What spin conditions add to a lower bound

Example 1: the thioformyl radical, in 6-31G

The thioformyl radical (CHS, SMILES [CH]=S). Its nuclei are fixed at these points, in Å:
C 0.151 1.048 0
S −0.019 −0.506 0
H −0.607 1.812 0
We keep 11 electrons in 18 localized ROHF/6-31G orbitals of the doublet, and freeze 12 core electrons. Filled in Hartree–Fock: 1 = σ(C–S), 2 = π(C–S), 3 = πz(C–S), 4 = σ(C–H), 5 = s(S). Half filled: 6 = π*(C–S). Empty: 7 = πz*(C–S), 8 = σ*(C–S), 9 = σ*(C–H). Outer (empty, and beyond the valence shells): 10–13 = s, px, py, pz on C; 14–17 = s, px, py, pz on S; 18 = s on H.

H is the Hamiltonian in these orbitals, defined by its integrals rounded to doubles, and E(doublet), E(quartet) and E(sextet) are its lowest energies at those spins, in this finite basis and not the continuum. Energies are in millihartree, measured from the Hartree–Fock energy, rounded to −435.81866 hartree. Hartree–Fock means the solution that our iterations reach, which need not be the lowest. Bounds are proved, rounding errors included, and other numbers are only computed. The bounds are rounded outwards, and the windows between them come from the printed numbers. A solve can stop short of its optimum, usually by under 0.1 millihartree, so two solves of the same program can differ slightly.

A lower bound L comes from a semidefinite program that writes H − L as a sum of squares, plus terms that vanish at this electron number and spin. The P, Q and G conditions supply the squares O†O in which O is a sum of terms a_p a_q (P), of terms a†_p a†_q (Q), or of terms a†_p a_q and a constant (G). The T2′ condition supplies (C + u)†(C + u) + (C + v)(C + v)†, whose three-body parts cancel. Here C is a sum of cubic terms a†_p a_q a_r, and u and v are sums of single annihilators. The T1 condition supplies C†C + CC† with C a sum of terms a_p a_q a_r. The dual program minimizes the energy over one- and two-electron density matrices that give the vanishing terms a zero mean and no allowed square a negative one. No real state need have these relaxed density matrices.

Upper bounds come from selected-CI trial states of up to about a million determinants. For each state we try two or more choices of orbitals and starting point, suggested by a rough solve at its spin with the part of T2′ defined below, and keep the most promising. The number in brackets after each upper bound is the state's second-order perturbation correction, which estimates how far the bound is from the truth, unless the search has missed a lower state. Where a second-order correction has too many terms to sum, we estimate it from a random sample of them. After the rough solve, each solve starts near the trial state's density matrices or from an earlier solution, so a relaxed value that hardly affects the lower bound can stay too close to the trial state's.

The vanishing terms have the form X Y, where Y annihilates the state and X is any one-electron operator or constant. Y = N̂ − N is always available. What else we may use depends on which state of total spin S we choose to describe.
- None of them. We average over a spin multiplet and say nothing of its S. The density matrices are then spin-symmetric, which makes the program small, but the bound holds for all spins at once.
- S_z. We take a state with S_z = S and use Y = N̂↑ − N↑ and N̂↓ − N↓. That takes about three times as many variables, and the bound holds for every spin from S up.
- Mean of S². We average over the multiplet, and use Y = Ŝ² − S(S + 1) with a constant X, which keeps the program small.
- Highest weight. We take the state with S_z = S, and use Y = S₊ as well.
Below, T2′ means its doublet part, in which C has spin ½, for a singlet or an average, and otherwise its terms that change S_z by ½. All cubic conditions means T1 and the whole of T2′. Where the relaxed occupations differ greatly from the trial state's, either the search for a trial state has missed a lower state, or the conditions don't fix the occupations, as often happens when several states have similar energies.

To gauge the correlation, we look at some of the strongest pair excitations, which move both electrons of a filled orbital i to an empty one a. Each couples to Hartree–Fock by K = (ia|ia) and lies Δ above it, so mixing in that one alone changes the energy by Δ/2 − √(Δ²/4 + K²).
Pair excitations: πz(C–S) → πz*(C–S) has K = 119 and Δ = 580, which give −23.5; σ(C–H) → σ*(C–H) has K = 147 and Δ = 1849, which give −11.6; σ(C–S) → σ*(C–S) has K = 121 and Δ = 2024, which give −7.2.

The doublet, with S(S + 1) = 0.75, has E(doublet) ≤ −161.30 (−0.09).
spin condition | squares | relaxed ⟨Ŝ²⟩ | E(doublet) ≥ | window
none | P, Q and G | 0.72 | −219.10 | 57.80
none | with T2′ | 0.80 | −164.23 | 2.93
none | with all cubic conditions | 0.80 | −164.17 | 2.87
S_z | P, Q and G | 0.79 | −207.63 | 46.33
S_z | with T2′ | 0.77 | −162.94 | 1.64
mean of S² | P, Q and G | 0.75 | −219.08 | 57.78
mean of S² | with T2′ | 0.75 | −164.05 | 2.75
mean of S² | with all cubic conditions | 0.75 | −163.97 | 2.67
highest weight | P, Q and G | 0.75 | −206.82 | 45.52
highest weight | with T2′ | 0.75 | −162.81 | 1.51
Some orbitals' occupations and spin densities n↑ − n↓, with the highest-weight condition:
orbital | trial state | relaxed, with P, Q and G | relaxed, with T2′
π(C–S) | 1.95, 0.03 | 1.91, 0.05 | 1.95, 0.03
πz(C–S) | 1.90, −0.01 | 1.88, 0.00 | 1.89, −0.01
σ(C–H) | 1.97, 0.00 | 1.96, 0.00 | 1.97, 0.00
π*(C–S) | 1.02, 0.94 | 0.97, 0.86 | 1.02, 0.94
πz*(C–S) | 0.10, 0.02 | 0.17, 0.07 | 0.11, 0.02

The quartet, with S(S + 1) = 3.75, has E(quartet) ≤ −28.96 (−0.06).
spin condition | squares | relaxed ⟨Ŝ²⟩ | E(quartet) ≥ | window
S_z | P, Q and G | 3.77 | −65.12 | 36.16
S_z | with T2′ | 3.76 | −29.89 | 0.93
mean of S² | P, Q and G | 3.75 | −107.33 | 78.37
mean of S² | with T2′ | 3.75 | −47.13 | 18.17
mean of S² | with all cubic conditions | 3.75 | −42.75 | 13.79
highest weight | P, Q and G | 3.75 | −64.37 | 35.41
highest weight | with T2′ | 3.75 | −29.85 | 0.89
Some orbitals' occupations and spin densities n↑ − n↓, with the highest-weight condition:
orbital | trial state | relaxed, with P, Q and G | relaxed, with T2′
σ(C–S) | 1.96, 0.01 | 1.96, 0.01 | 1.96, 0.01
π(C–S) | 1.05, 0.93 | 1.29, 0.69 | 1.06, 0.93
πz(C–S) | 1.95, 0.04 | 1.70, 0.28 | 1.94, 0.04
σ(C–H) | 1.95, 0.03 | 1.94, 0.03 | 1.95, 0.03
s(S) | 1.95, 0.03 | 1.95, 0.03 | 1.95, 0.03
π*(C–S) | 0.99, 0.98 | 0.99, 0.96 | 0.99, 0.98
πz*(C–S) | 1.02, 0.94 | 1.00, 0.93 | 1.02, 0.93

The sextet, with S(S + 1) = 8.75, has E(sextet) ≤ 300.21 (−0.03).
spin condition | squares | relaxed ⟨Ŝ²⟩ | E(sextet) ≥ | window
S_z | P, Q and G | 8.76 | 273.15 | 27.06
S_z | with T2′ | 8.75 | 299.51 | 0.70
mean of S² | P, Q and G | 8.75 | 194.85 | 105.36
mean of S² | with T2′ | 8.75 | 263.58 | 36.63
mean of S² | with all cubic conditions | 8.75 | 270.69 | 29.52
highest weight | P, Q and G | 8.75 | 273.43 | 26.78
highest weight | with T2′ | 8.75 | 299.54 | 0.67
Some orbitals' occupations and spin densities n↑ − n↓, with the highest-weight condition:
orbital | trial state | relaxed, with P, Q and G | relaxed, with T2′
π(C–S) | 1.07, 0.91 | 1.09, 0.89 | 1.07, 0.91
πz(C–S) | 0.99, 0.99 | 1.00, 0.97 | 0.99, 0.99
σ(C–H) | 1.94, 0.04 | 1.92, 0.05 | 1.94, 0.04
s(S) | 1.94, 0.05 | 1.92, 0.06 | 1.95, 0.04
π*(C–S) | 0.99, 0.98 | 0.99, 0.97 | 0.99, 0.98
πz*(C–S) | 0.99, 0.98 | 0.98, 0.97 | 0.99, 0.98
σ*(C–S) | 0.63, 0.61 | 0.61, 0.58 | 0.63, 0.61
σ*(C–H) | 0.14, 0.12 | 0.16, 0.14 | 0.14, 0.12
outer py(S) | 0.17, 0.17 | 0.18, 0.17 | 0.17, 0.17

The best bounds in each spin's table give 131.45 ≤ E(quartet) − E(doublet) ≤ 133.85 and 328.50 ≤ E(sextet) − E(quartet) ≤ 330.06. So the doublet is the lowest of these. The quartet's bound with the S_z condition, −29.89, covers every higher spin too, so the ground state of H is a doublet.

Example 2: methanethiol with its S–H6 bond stretched to 1.55 Å, in 6-31G

The definitions and methods carry over from above, with every symbol now referring to this example.

Methanethiol (CH₄S, SMILES CS), with its S–H6 bond stretched from 1.33 to 1.55 Å. Its nuclei are fixed at these points, in Å:
C 0.008 −1.159 0
S −0.094 0.66 0
H3 0.522 −1.497 −0.895
H4 −1.015 −1.522 0
H5 0.522 −1.497 0.895
H6 1.435 0.913 0
We keep 14 electrons in 24 localized RHF/6-31G orbitals, and freeze 12 core electrons. Filled in Hartree–Fock: 1 = σ(C–S), 2 = σ(C–H3), 3 = σ(C–H4), 4 = σ(C–H5), 5 = sp(S), 6 = pz(S), 7 = σ(S–H6). Empty: 8 = σ*(C–S), 9 = σ*(C–H3), 10 = σ*(C–H4), 11 = σ*(C–H5), 12 = σ*(S–H6). Outer (empty, and beyond the valence shells): 13–16 = s, px, py, pz on C; 17–20 = s, px, py, pz on S; 21 = s on H3; 22 = s on H4; 23 = s on H5; 24 = s on H6.

H is the Hamiltonian in these orbitals, defined by its integrals rounded to doubles, and E(singlet), E(triplet) and E(quintet) are its lowest energies at those spins, in this finite basis and not the continuum. Energies are in millihartree, measured from the Hartree–Fock energy, rounded to −437.63281 hartree.

- Singlet. We also use Y = S₊, S₋ and S_z, at no extra cost.

Pair excitations: σ(S–H6) → σ*(S–H6) has K = 144 and Δ = 1008, which give −20.2; σ(C–H4) → σ*(C–H4) has K = 157 and Δ = 1701, which give −14.4; σ(C–S) → σ*(C–S) has K = 130 and Δ = 1295, which give −12.9.

The singlet, with S(S + 1) = 0, has E(singlet) ≤ −184.02 (−0.65).
spin condition | squares | relaxed ⟨Ŝ²⟩ | E(singlet) ≥ | window
none | P, Q and G | 0.02 | −236.38 | 52.36
none | with T2′ | 0.00 | −185.90 | 1.88
none | with all cubic conditions | 0.00 | −185.90 | 1.88
singlet | P, Q and G | 0.00 | −236.05 | 52.03
singlet | with T2′ | 0.00 | −185.90 | 1.88
Some orbitals' occupations, with the singlet condition:
orbital | trial state | relaxed, with P, Q and G | relaxed, with T2′
σ(C–S) | 1.96 | 1.95 | 1.96
σ(S–H6) | 1.95 | 1.94 | 1.95
σ*(C–S) | 0.04 | 0.05 | 0.04
σ*(S–H6) | 0.05 | 0.06 | 0.06

The triplet, with S(S + 1) = 2, has E(triplet) ≤ −12.63 (−1.5).
spin condition | squares | relaxed ⟨Ŝ²⟩ | E(triplet) ≥ | window
S_z | P, Q and G | 2.02 | −69.82 | 57.19
S_z | with T2′ | 2.00 | −15.59 | 2.96
mean of S² | P, Q and G | 2.00 | −173.47 | 160.84
mean of S² | with T2′ | 2.00 | −90.77 | 78.14
mean of S² | with all cubic conditions | 2.00 | −88.71 | 76.08
highest weight | P, Q and G | 2.00 | −69.09 | 56.46
highest weight | with T2′ | 2.00 | −15.56 | 2.93
Some orbitals' occupations and spin densities n↑ − n↓, with the highest-weight condition:
orbital | trial state | relaxed, with P, Q and G | relaxed, with T2′
σ(C–H3) | 1.96, 0.02 | 1.94, 0.02 | 1.95, 0.02
pz(S) | 1.03, 0.96 | 1.06, 0.92 | 1.03, 0.95
σ(S–H6) | 1.95, 0.04 | 1.93, 0.05 | 1.95, 0.04
σ*(C–S) | 0.05, 0.01 | 0.09, 0.04 | 0.05, 0.01
σ*(S–H6) | 0.94, 0.85 | 0.88, 0.79 | 0.94, 0.85
outer s(H6) | 0.06, 0.06 | 0.06, 0.06 | 0.06, 0.06

The quintet, with S(S + 1) = 6, has E(quintet) ≤ 263.89 (−2.1).
spin condition | squares | relaxed ⟨Ŝ²⟩ | E(quintet) ≥ | window
S_z | P, Q and G | 6.02 | 207.08 | 56.81
S_z | with T2′ | 6.01 | 260.19 | 3.70
mean of S² | P, Q and G | 6.00 | 28.01 | 235.88
mean of S² | with T2′ | 6.00 | 132.70 | 131.19
mean of S² | with all cubic conditions | 6.00 | 135.98 | 127.91
highest weight | P, Q and G | 6.00 | 207.53 | 56.36
highest weight | with T2′ | 6.00 | 260.23 | 3.66
Some orbitals' occupations and spin densities n↑ − n↓, with the highest-weight condition:
orbital | trial state | relaxed, with P, Q and G | relaxed, with T2′
σ(C–S) | 1.89, 0.10 | 1.86, 0.12 | 1.89, 0.09
σ(C–H3) | 1.93, 0.04 | 1.90, 0.06 | 1.92, 0.05
σ(C–H5) | 1.93, 0.04 | 1.90, 0.06 | 1.92, 0.05
sp(S) | 1.61, 0.38 | 1.64, 0.34 | 1.61, 0.37
pz(S) | 1.04, 0.95 | 1.06, 0.92 | 1.04, 0.94
σ(S–H6) | 1.50, 0.49 | 1.51, 0.48 | 1.49, 0.50
σ*(C–S) | 0.88, 0.84 | 0.84, 0.79 | 0.88, 0.84
σ*(S–H6) | 0.96, 0.91 | 0.94, 0.90 | 0.96, 0.91

The best bounds in each spin's table give 168.46 ≤ E(triplet) − E(singlet) ≤ 173.27 and 272.86 ≤ E(quintet) − E(triplet) ≤ 279.45. So the singlet is the lowest of these. The triplet's bound with the S_z condition, −15.59, covers every higher spin too, so the ground state of H is a singlet.

Example 3: thiirane with its C2–H6 and C2–H7 bonds stretched to 1.50 Å, in STO-3G

The definitions and methods carry over from above, with every symbol now referring to this example.

Thiirane (C₂H₄S, SMILES C1CS1, with its heavy atoms numbered from the left), with its C2–H6 and C2–H7 bonds stretched from 1.08 to 1.50 Å. Its nuclei are fixed at these points, in Å:
C1 −0.774 0.759 0
C2 0.706 0.8 0
S 0.011 −0.86 0
H4 −1.301 1.013 −0.91
H5 −1.301 1.013 0.91
H6 1.417 1.19 1.262
H7 1.417 1.19 −1.262
We keep 18 electrons in 16 localized RHF/STO-3G orbitals, and freeze 14 core electrons. Filled in Hartree–Fock: 1 = σ(C1–C2), 2 = σ(C1–S), 3 = σ(C1–H4), 4 = σ(C1–H5), 5 = σ(C2–S), 6 = σ(C2–H6), 7 = σ(C2–H7), 8 = s(S), 9 = p(S). Empty: 10 = σ*(C1–C2), 11 = σ*(C1–S), 12 = σ*(C1–H4), 13 = σ*(C1–H5), 14 = σ*(C2–S), 15 = σ*(C2–H6), 16 = σ*(C2–H7).

H is the Hamiltonian in these orbitals, defined by its integrals rounded to doubles, and E(singlet), E(triplet) and E(quintet) are its lowest energies at those spins, in this finite basis and not the continuum. Energies are in millihartree, measured from the Hartree–Fock energy, rounded to −470.11082 hartree.

- Singlet. We also use Y = S₊, S₋ and S_z, at no extra cost.

Pair excitations: σ(C2–H7) → σ*(C2–H7) has K = 184 and Δ = 1001, which give −32.8; σ(C2–S) → σ*(C2–S) has K = 145 and Δ = 1238, which give −16.8; σ(C1–S) → σ*(C1–S) has K = 145 and Δ = 1247, which give −16.6.

The singlet, with S(S + 1) = 0, has E(singlet) ≤ −225.58 (−0.13).
spin condition | squares | relaxed ⟨Ŝ²⟩ | E(singlet) ≥ | window
none | P, Q and G | 0.01 | −293.95 | 68.37
none | with T2′ | 0.00 | −228.07 | 2.49
none | with all cubic conditions | 0.00 | −228.07 | 2.49
singlet | P, Q and G | 0.00 | −293.79 | 68.21
singlet | with T2′ | 0.00 | −228.07 | 2.49
Some orbitals' occupations, with the singlet condition:
orbital | trial state | relaxed, with P, Q and G | relaxed, with T2′
σ(C2–H6) | 1.92 | 1.91 | 1.92
σ(C2–H7) | 1.92 | 1.91 | 1.92
σ*(C2–H6) | 0.08 | 0.10 | 0.08
σ*(C2–H7) | 0.08 | 0.10 | 0.08

The triplet, with S(S + 1) = 2, has E(triplet) ≤ −14.77 (−0.41).
spin condition | squares | relaxed ⟨Ŝ²⟩ | E(triplet) ≥ | window
S_z | P, Q and G | 2.03 | −99.82 | 85.05
S_z | with T2′ | 2.02 | −19.82 | 5.05
mean of S² | P, Q and G | 2.00 | −243.85 | 229.08
mean of S² | with T2′ | 2.00 | −145.18 | 130.41
mean of S² | with all cubic conditions | 2.00 | −143.49 | 128.72
highest weight | P, Q and G | 2.00 | −99.26 | 84.49
highest weight | with T2′ | 2.00 | −19.67 | 4.90
Some orbitals' occupations and spin densities n↑ − n↓, with the highest-weight condition:
orbital | trial state | relaxed, with P, Q and G | relaxed, with T2′
σ(C2–H6) | 1.85, 0.09 | 1.80, 0.13 | 1.84, 0.10
p(S) | 1.17, 0.82 | 1.28, 0.70 | 1.20, 0.79
σ*(C1–S) | 0.33, 0.28 | 0.33, 0.27 | 0.32, 0.26
σ*(C2–S) | 0.44, 0.38 | 0.35, 0.27 | 0.42, 0.35
σ*(C2–H6) | 0.23, 0.15 | 0.30, 0.21 | 0.25, 0.17
σ*(C2–H7) | 0.23, 0.15 | 0.30, 0.21 | 0.25, 0.17

The quintet, with S(S + 1) = 6, has E(quintet) ≤ 259.17 (−0.39).
spin condition | squares | relaxed ⟨Ŝ²⟩ | E(quintet) ≥ | window
S_z | P, Q and G | 6.03 | 174.17 | 85.00
S_z | with T2′ | 6.03 | 252.74 | 6.43
mean of S² | P, Q and G | 6.00 | −77.47 | 336.64
mean of S² | with T2′ | 6.00 | 58.88 | 200.29
mean of S² | with all cubic conditions | 6.00 | 62.24 | 196.93
highest weight | P, Q and G | 6.00 | 174.64 | 84.53
highest weight | with T2′ | 6.00 | 252.89 | 6.28
Some orbitals' occupations and spin densities n↑ − n↓, with the highest-weight condition:
orbital | trial state | relaxed, with P, Q and G | relaxed, with T2′
σ(C1–S) | 1.85, 0.13 | 1.81, 0.16 | 1.84, 0.14
σ(C2–H6) | 1.52, 0.44 | 1.53, 0.43 | 1.52, 0.44
σ(C2–H7) | 1.52, 0.44 | 1.53, 0.43 | 1.52, 0.44
p(S) | 1.11, 0.88 | 1.22, 0.77 | 1.13, 0.85
σ*(C1–S) | 0.53, 0.47 | 0.53, 0.47 | 0.52, 0.47
σ*(C2–S) | 0.50, 0.43 | 0.45, 0.37 | 0.49, 0.42
σ*(C2–H6) | 0.55, 0.51 | 0.58, 0.53 | 0.56, 0.51
σ*(C2–H7) | 0.55, 0.50 | 0.58, 0.53 | 0.56, 0.51

The best bounds in each spin's table give 205.91 ≤ E(triplet) − E(singlet) ≤ 213.30 and 267.66 ≤ E(quintet) − E(triplet) ≤ 278.84. So the singlet is the lowest of these. The triplet's bound with the S_z condition, −19.82, covers every higher spin too, so the ground state of H is a singlet.

Example 4: fluoroacetylene with its C1–C2 bond stretched to 2.45 Å, in 6-31G

The definitions and methods carry over from above, with every symbol now referring to this example.

Fluoroacetylene (C₂HF, SMILES C#CF, with its heavy atoms numbered from the left), with its C1–C2 bond stretched from 1.19 to 2.45 Å. Its nuclei are fixed at these points, in Å:
C1 0 0 2.148
C2 0 0 −0.302
F 0 0 −1.585
H 0 0 3.194
We keep 16 electrons in 26 localized RHF/6-31G orbitals, and freeze 6 core electrons. Filled in Hartree–Fock: 1 = πx(C1–C2), 2 = πy(C1–C2), 3 = σ(C1–H), 4 = s(C2), 5 = σ(C2–F), 6 = sp(F), 7 = px(F), 8 = py(F). Empty: 9 = sp(C1), 10 = πx*(C1–C2), 11 = πy*(C1–C2), 12 = σ*(C1–H), 13 = σ*(C2–F). Outer (empty, and beyond the valence shells): 14–17 = s, px, py, pz on C1; 18–21 = s, px, py, pz on C2; 22–25 = s, px, py, pz on F; 26 = s on H.

H is the Hamiltonian in these orbitals, defined by its integrals rounded to doubles, and E(singlet), E(triplet) and E(quintet) are its lowest energies at those spins, in this finite basis and not the continuum. Energies are in millihartree, measured from the Hartree–Fock energy, rounded to −174.95941 hartree.

- Singlet. We also use Y = S₊, S₋ and S_z, at no extra cost.

Pair excitations: πx(C1–C2) → πx*(C1–C2) has K = 133 and Δ = 332, which give −46.7; σ(C2–F) → σ*(C2–F) has K = 182 and Δ = 2729, which give −12.1; σ(C1–H) → σ*(C1–H) has K = 133 and Δ = 1845, which give −9.5.

The singlet, with S(S + 1) = 0, has E(singlet) ≤ −641.53 (−4.8).
spin condition | squares | relaxed ⟨Ŝ²⟩ | E(singlet) ≥ | window
none | P, Q and G | 2.54 | −778.05 | 136.52
none | with T2′ | 3.30 | −678.14 | 36.61
none | with all cubic conditions | 3.72 | −676.69 | 35.16
singlet | P, Q and G | 0.00 | −757.42 | 115.89
singlet | with T2′ | 0.00 | −663.41 | 21.88
Some orbitals' occupations, with the singlet condition:
orbital | trial state | relaxed, with P, Q and G | relaxed, with T2′
πx(C1–C2) | 0.68 | 0.86 | 0.76
πy(C1–C2) | 0.68 | 0.86 | 0.76
sp(C1) | 1.52 | 1.33 | 1.42
πx*(C1–C2) | 0.40 | 0.40 | 0.42

The triplet, with S(S + 1) = 2, has E(triplet) ≤ −658.06 (−3.0).
spin condition | squares | relaxed ⟨Ŝ²⟩ | E(triplet) ≥ | window
S_z | P, Q and G | 3.42 | −765.62 | 107.56
S_z | with T2′ | 4.44 | −675.56 | 17.50
mean of S² | P, Q and G | 2.00 | −777.82 | 119.76
mean of S² | with T2′ | 2.00 | −677.28 | 19.22
mean of S² | with all cubic conditions | 2.00 | −675.76 | 17.70
highest weight | P, Q and G | 2.00 | −759.13 | 101.07
highest weight | with T2′ | 2.00 | −671.98 | 13.92
Some orbitals' occupations and spin densities n↑ − n↓, with the highest-weight condition:
orbital | trial state | relaxed, with P, Q and G | relaxed, with T2′
πx(C1–C2) | 0.84, 0.66 | 0.97, 0.59 | 1.00, 0.56
πy(C1–C2) | 1.17, 0.45 | 0.97, 0.59 | 0.99, 0.57
sp(C1) | 0.85, 0.71 | 1.08, 0.42 | 0.95, 0.58
πx*(C1–C2) | 0.23, 0.15 | 0.44, 0.12 | 0.50, 0.05
πy*(C1–C2) | 0.83, −0.17 | 0.44, 0.12 | 0.48, 0.07
σ*(C1–H) | 0.18, 0.13 | 0.27, 0.08 | 0.21, 0.11

The quintet, with S(S + 1) = 6, has E(quintet) ≤ −663.27 (−1.5).
spin condition | squares | relaxed ⟨Ŝ²⟩ | E(quintet) ≥ | window
S_z | P, Q and G | 6.10 | −727.49 | 64.22
S_z | with T2′ | 6.07 | −668.58 | 5.31
mean of S² | P, Q and G | 6.00 | −766.87 | 103.60
mean of S² | with T2′ | 6.00 | −675.46 | 12.19
mean of S² | with all cubic conditions | 6.00 | −674.63 | 11.36
highest weight | P, Q and G | 6.00 | −726.60 | 63.33
highest weight | with T2′ | 6.00 | −668.03 | 4.76
Some orbitals' occupations and spin densities n↑ − n↓, with the highest-weight condition:
orbital | trial state | relaxed, with P, Q and G | relaxed, with T2′
πx(C1–C2) | 1.00, 0.97 | 0.96, 0.90 | 0.94, 0.89
πy(C1–C2) | 0.87, 0.82 | 0.96, 0.90 | 0.94, 0.90
σ(C1–H) | 1.95, 0.03 | 1.95, 0.03 | 1.95, 0.03
s(C2) | 1.94, 0.01 | 1.87, 0.05 | 1.93, 0.02
sp(C1) | 0.85, 0.80 | 0.85, 0.76 | 0.85, 0.79
πx*(C1–C2) | 1.00, 0.98 | 0.61, 0.56 | 0.58, 0.55
πy*(C1–C2) | 0.21, 0.16 | 0.61, 0.56 | 0.62, 0.59
σ*(C1–H) | 0.18, 0.14 | 0.19, 0.14 | 0.18, 0.14

The best bounds in each spin's table give −30.45 ≤ E(triplet) − E(singlet) ≤ 5.35 and −9.97 ≤ E(quintet) − E(triplet) ≤ 8.71. The quintet has the lowest trial energy, but the bounds don't prove that it lies below the singlet or the triplet.

Example 5: the anion C₂H₄PS⁻ (SMILES [CH-]=PSC) with its C1–P–S angle at 125°, in STO-3G

The definitions and methods carry over from above, with every symbol now referring to this example.

The anion C₂H₄PS⁻ (SMILES [CH-]=PSC, with its heavy atoms numbered from the left), with its C1–P–S angle set to 125°. Its nuclei are fixed at these points, in Å:
C1 0.712 −2.404 0
P −0.211 −1.047 0
S 0.573 1.019 0
C4 −1.044 1.851 0
H5 0.069 −3.295 0
H6 −1.811 1.077 0
H7 −1.131 2.469 −0.891
H8 −1.131 2.469 0.891
We keep 24 electrons in 20 localized RHF/STO-3G orbitals, and freeze 24 core electrons. Filled in Hartree–Fock: 1 = sp(C1), 2 = σ(C1–P), 3 = π(C1–P), 4 = σ(C1–H5), 5 = sp(P), 6 = σ(P–S), 7 = sp(S), 8 = p(S), 9 = σ(S–C4), 10 = σ(C4–H6), 11 = σ(C4–H7), 12 = σ(C4–H8). Empty: 13 = σ*(C1–P), 14 = π*(C1–P), 15 = σ*(C1–H5), 16 = σ*(P–S), 17 = σ*(S–C4), 18 = σ*(C4–H6), 19 = σ*(C4–H7), 20 = σ*(C4–H8).

H is the Hamiltonian in these orbitals, defined by its integrals rounded to doubles, and E(singlet), E(triplet) and E(quintet) are its lowest energies at those spins, in this finite basis and not the continuum. Energies are in millihartree, measured from the Hartree–Fock energy, rounded to −806.92209 hartree.

- Singlet. We also use Y = S₊, S₋ and S_z, at no extra cost.

Pair excitations: π(C1–P) → π*(C1–P) has K = 130 and Δ = 653, which give −24.9; σ(C4–H6) → σ*(C4–H6) has K = 163 and Δ = 1772, which give −14.9; σ(S–C4) → σ*(S–C4) has K = 141 and Δ = 1381, which give −14.2.

The singlet, with S(S + 1) = 0, has E(singlet) ≤ −218.90 (−0.28).
spin condition | squares | relaxed ⟨Ŝ²⟩ | E(singlet) ≥ | window
none | P, Q and G | 0.08 | −287.79 | 68.89
none | with T2′ | 0.00 | −221.74 | 2.84
none | with all cubic conditions | 0.00 | −221.74 | 2.84
singlet | P, Q and G | 0.00 | −286.99 | 68.09
singlet | with T2′ | 0.00 | −221.74 | 2.84
Some orbitals' occupations, with the singlet condition:
orbital | trial state | relaxed, with P, Q and G | relaxed, with T2′
sp(C1) | 1.95 | 1.89 | 1.94
π(C1–P) | 1.88 | 1.86 | 1.88
π*(C1–P) | 0.13 | 0.20 | 0.14
σ*(P–S) | 0.08 | 0.13 | 0.09

The triplet, with S(S + 1) = 2, has E(triplet) ≤ −142.63 (−0.30).
spin condition | squares | relaxed ⟨Ŝ²⟩ | E(triplet) ≥ | window
S_z | P, Q and G | 2.07 | −206.87 | 64.24
S_z | with T2′ | 2.01 | −144.86 | 2.23
mean of S² | P, Q and G | 2.00 | −260.38 | 117.75
mean of S² | with T2′ | 2.00 | −166.94 | 24.31
mean of S² | with all cubic conditions | 2.00 | −164.42 | 21.79
highest weight | P, Q and G | 2.00 | −205.79 | 63.16
highest weight | with T2′ | 2.00 | −144.77 | 2.14
Some orbitals' occupations and spin densities n↑ − n↓, with the highest-weight condition:
orbital | trial state | relaxed, with P, Q and G | relaxed, with T2′
sp(C1) | 1.20, 0.78 | 1.25, 0.71 | 1.20, 0.78
σ(C1–P) | 1.90, 0.07 | 1.90, 0.07 | 1.90, 0.07
π(C1–P) | 1.98, 0.02 | 1.91, 0.06 | 1.97, 0.02
sp(P) | 1.89, 0.09 | 1.87, 0.10 | 1.89, 0.09
π*(C1–P) | 1.02, 0.97 | 0.93, 0.84 | 1.02, 0.97
σ*(P–S) | 0.05, 0.01 | 0.17, 0.11 | 0.06, 0.01

The quintet, with S(S + 1) = 6, has E(quintet) ≤ 12.04 (−0.52).
spin condition | squares | relaxed ⟨Ŝ²⟩ | E(quintet) ≥ | window
S_z | P, Q and G | 6.04 | −41.22 | 53.26
S_z | with T2′ | 6.00 | 10.09 | 1.95
mean of S² | P, Q and G | 6.00 | −138.31 | 150.35
mean of S² | with T2′ | 6.00 | −16.13 | 28.17
mean of S² | with all cubic conditions | 6.00 | −11.93 | 23.97
highest weight | P, Q and G | 6.00 | −40.52 | 52.56
highest weight | with T2′ | 6.00 | 10.11 | 1.93
Some orbitals' occupations and spin densities n↑ − n↓, with the highest-weight condition:
orbital | trial state | relaxed, with P, Q and G | relaxed, with T2′
sp(C1) | 1.30, 0.70 | 1.30, 0.68 | 1.29, 0.70
π(C1–P) | 1.08, 0.92 | 1.17, 0.83 | 1.09, 0.91
sp(P) | 1.84, 0.15 | 1.83, 0.15 | 1.84, 0.15
p(S) | 1.92, 0.08 | 1.83, 0.16 | 1.91, 0.08
σ*(C1–P) | 0.10, 0.08 | 0.11, 0.08 | 0.10, 0.08
π*(C1–P) | 1.00, 0.99 | 1.00, 0.97 | 1.00, 0.99
σ*(P–S) | 0.90, 0.86 | 0.86, 0.81 | 0.90, 0.86
σ*(S–C4) | 0.04, 0.01 | 0.12, 0.07 | 0.05, 0.01

The best bounds in each spin's table give 74.13 ≤ E(triplet) − E(singlet) ≤ 79.11 and 152.74 ≤ E(quintet) − E(triplet) ≤ 156.81. So the singlet is the lowest of these. The triplet's bound with the S_z condition, −144.86, covers every higher spin too, so the ground state of H is a singlet.